A ring of 26 squares around 2/5 of a flux quantum

· · · A · · ·
· · B C D E ·
· · F G H I J
· K L M N O ·
P Q ○ R S T U
V W X Y Z · ·

A flux f = 2/5 threads the hole ○, and the lettered unit squares are field-free, with Neumann walls. Bound the lowest eigenvalue λ₁ of the continuum magnetic Laplacian.

Bounds, including those on the difference between two levels, are rounded outwards (lower ones down, upper ones up). Gaps and that difference come from the printed bounds.

For an upper bound, let ψ have constant modulus, and let its phase change only across the strips from the hole to the outside: X of length 1; PQ of length 2; BFL of length 3; RSTU of length 4. They add like resistors, to Σ1/length = 25/12, so λ₁ ≤ (4π/5)²/(26×25/12) ≤ 0.117.

From below, split ψ into its means on the squares and a remainder, which costs at least π². That gives 1/λ₁ ≤ 1/a + 1/π², where a is the lowest level of the squares' graph Laplacian, with the phase 4π/5 on WX. Less 0.0269, that matrix has these Gaussian pivots:

square | neighbours | diagonal | pivot
A | C | 0.9731 | 0.973
B | C F | 1.9731 | 1.973
C | A B D G | 3.9731 | 2.439
D | C E H | 2.9731 | 2.563
E | D I | 1.9731 | 1.583
F | B G L | 2.9731 | 2.340
G | C F H M | 3.9731 | 2.814
H | D G I N | 3.9731 | 2.924
I | E H J O | 3.9731 | 2.751
J | I | 0.9731 | 0.610
K | L Q | 1.9731 | 1.973
L | F K M | 2.9731 | 1.894
M | G L N R | 3.9731 | 2.681
N | H M O S | 3.9731 | 2.866
O | I N T | 2.9731 | 1.718
P | Q V | 1.9731 | 1.973
Q | K P W | 2.9731 | 1.754
R | M S Y | 2.9731 | 2.441
S | N R T Z | 3.9731 | 2.825
T | O S U | 2.9731 | 1.696
U | T | 0.9731 | 0.383
V | P W | 1.9731 | 1.312
W | Q V X | 2.9731 | 1.078
X | W Y | 1.9731 | 1.045
Y | R X Z | 2.9731 | 1.549
Z | S Y | 1.9731 | 0.0024

All 26 are positive, so a > 0.0269 and λ₁ ≥ 0.0268. On Crouzeix–Raviart triangles of diameter h:

h | edges | Liu's bound | linear Ritz | gap/Ritz | time
1 | 172 | 0.0301 | 0.0391 | 23% | 30 ms
1/2 | 656 | 0.0324 | 0.0361 | 10% | 50 ms
1/4 | 2560 | 0.0334 | 0.0349 | 4.3% | 90 ms
1/8 | 10112 | 0.03386 | 0.03443 | 1.7% | 0.5 s

Given Liu's bound on a higher level, Lehmann–Goerisch with quartic elements encloses two.

f | graph bound | given | λ₁ | λ₂ | strips' bound
1/12 | 0.00156 | λ₃ ≥ 0.375 | 0.002025 to 0.002026 | 0.1985 to 0.1986 | π²/1950 ≤ 0.00507
1/6 | 0.00612 | λ₃ ≥ 0.381 | 0.007849 to 0.007851 | 0.1901 to 0.1902 | 2π²/975 ≤ 0.0203
1/4 | 0.0129 | λ₃ ≥ 0.389 | 0.01665 to 0.01666 | 0.1781 to 0.1782 | 3π²/650 ≤ 0.0456
1/3 | 0.0210 | λ₃ ≥ 0.397 | 0.02683 to 0.02684 | 0.1649 to 0.1651 | 8π²/975 ≤ 0.0810
2/5 | 0.0268 | λ₃ ≥ 0.403 | 0.03413 to 0.03415 | 0.1559 to 0.1560 | 96π²/8125 ≤ 0.117
5/12 | 0.0280 | λ₃ ≥ 0.404 | 0.03560 to 0.03561 | 0.1541 to 0.1542 | π²/78 ≤ 0.127
1/2 | 0.0309 | λ₃ ≥ 0.407 | 0.03921 to 0.03923 | 0.1498 to 0.1499 | 6π²/325 ≤ 0.183

At f = 1/2 they avoid crossing by 0.110 to 0.111, and the lower quartic state has these probabilities, in percent and uncertified:

   ·    ·    ·  6.0    ·    ·    ·
   ·    ·  5.1  5.6  6.0  6.2    ·
   ·    ·  4.2  4.9  5.6  6.0  6.4
   ·  1.4  3.0  4.1  4.9  5.5    ·
 0.2  0.3    ○  3.3  4.2  5.1  5.6
 0.1 <0.1  0.6  2.3  3.4    ·    ·